How much charge puts MgH¹²⁺'s 1sσ level at −78.125?

An electron in ℝ³ has H = −½Δ − λ(12/r_A + 1/r_B) in atomic units, with A and B fixed 0.12 apart. 1sσ is the lowest level with axial angular momentum 0. We enclose the coupling λ at which its energy is −78.125.

Bounds are rounded outwards (lower ones down, upper ones up), and the denominator ⟨P·WP⟩ is rounded down. Gaps come from the printed bounds.

Put ξ = (r_A+r_B)/0.12, η = (r_B−r_A)/0.12 and ψ = e^(−0.75ξ)P(ξ,η). Times 2r_Ar_B, the equation becomes LP = λWP, with W = 1.56ξ + 1.32η ≥ 0.24 and
LP = −(ξ²−1)(P_ξξ − 1.5P_ξ) − 2ξ(P_ξ − 0.75P) − (1−η²)(P_ηη − 0.5625P) + 2ηP_η.
L is symmetric for the weight e^(−1.5ξ), under which ξ and η are independent, with ⟨ξ⟩ = 5/3, ⟨ξ²⟩ = 29/9, ⟨η²⟩ = 1/3, ⟨η⁴⟩ = 1/5, ⟨η⁶⟩ = 1/7, ⟨η⁸⟩ = 1/9 and ⟨η¹⁰⟩ = 1/11.

λ is the lowest eigenvalue of this problem, and Temple's bound needs a floor ρ under the second. The values of 1/λ are the eigenvalues of the attraction relative to −½Δ + 78.125. For one charge Z they are (2/25)Z times 1 (once), 1/2, 1/3, …, from hydrogen's levels at m = 0. By Weyl's inequality, the sum's second is at most A's second plus B's first. So 1/λ₂ ≤ (24/25)(1/2) + (2/25)(1), and ρ = 25/14 will do. Adding the two top ones already gives λ ≥ 25/26.

L acts as
L(1) = 0.5625 + 1.5ξ − 0.5625η²,
L(η) = 2.5625η + 1.5ξη − 0.5625η³,
L(η²) = −2 + 6.5625η² + 1.5ξη² − 0.5625η⁴,
L(η³) = −6η + 12.5625η³ + 1.5ξη³ − 0.5625η⁵,
so P = 31 + 21η + 8η² + 2η³ has LP = 1.4375 + 46.5ξ + 41.8125η + 31.5ξη + 35.0625η² + 12ξη² + 13.3125η³ + 3ξη³ − 4.5η⁴ − 1.125η⁵ and WP = 48.36ξ + 40.92η + 32.76ξη + 27.72η² + 12.48ξη² + 10.56η³ + 3.12ξη³ + 2.64η⁴.
Then ⟨P·LP⟩/⟨P·WP⟩ ≈ 4058.031/4089.466, the mean, is between 0.99231 and 0.99232, so λ ≤ 0.99232. The residual f = LP − 0.99WP is
1.4375 − 1.3764ξ + 1.3017η − 0.9324ξη + 7.6197η² − 0.3552ξη² + 2.8581η³ − 0.0888ξη³ − 7.1136η⁴ − 1.125η⁵.
Averaged over η, f² is about 9.228 − 9.406ξ + 2.570ξ², and its exact coefficients give ⟨f²⟩ ≤ 1.84. The variance is at most ⟨f²/W⟩/⟨P·WP⟩, and W ≥ 0.24 puts that under 1.84/(0.24×4089.466) ≤ 0.00188. Temple's bound, mean − variance/(ρ − mean), is λ ≥ 0.99231 − 0.00188/(25/14 − 0.99232) ≥ 0.9899.

Goerisch's device recovers what W ≥ 0.24 wastes: for any polynomial w, ⟨f²/W⟩ ≤ 2⟨fw⟩ − ⟨Ww²⟩ + ⟨(f−Ww)²⟩/0.24. From 7.67 at w = 0, the best w of degrees (0,1) in ξ and η gives 6.42 (λ ≥ 0.99033), (1,2) gives 2.49 (λ ≥ 0.99154), (1,4) gives 1.47 (λ ≥ 0.99185), (2,6) gives 0.833 (λ ≥ 0.99205) and (4,8) gives 0.662 (λ ≥ 0.99210).

At w = 0, dropping any term but the 31 from 31 + 21η + 8η² + 2η³ leaves only λ ≤ 1.10 without 21η, [0.67, 1.01] without 8η² and [0.973, 0.993] without 2η³.

Lehmann's method maximizes Temple's bound over all P of given degrees in ξ and η, still with ρ = 25/14. The small w has the same degrees as P, and the large w, which the gap refers to, one more in ξ and two more in η. Each row raises whichever degree turns out to help more.
degrees | λ ≥ (small w) | λ ≥ (large w) | λ ≤ | gap/λ | time
(0,0) | none | 0.773 | 1.106 | 34% | 2 ms
(0,1) | 0.849 | 0.972 | 1.001 | 2.9% | 3 ms
(0,2) | 0.9819 | 0.9903 | 0.9926 | 0.23% | 4 ms
(0,3) | 0.99055 | 0.99192 | 0.99229 | 0.037% | 6 ms
(1,3) | 0.991895 | 0.992130 | 0.992225 | 0.0096% | 20 ms
(2,3) | 0.992054 | 0.992170 | 0.992221 | 0.0051% | 40 ms
(2,4) | 0.992178 | 0.992204 | 0.992217 | 0.0013% | 50 ms
(3,4) | 0.9922062 | 0.9922131 | 0.9922166 | 0.00035% | 0.1 s
(4,4) | 0.9922124 | 0.9922151 | 0.9922165 | 0.00014% | 0.2 s

By scaling, charges 12 and 1 at the distance 0.12λ have the energy (−78.125)/λ². By the virial theorem, distance times energy falls as they part, so MgH¹²⁺ at 0.12 has 1sσ below (−78.125)/0.992217 ≤ −78.73.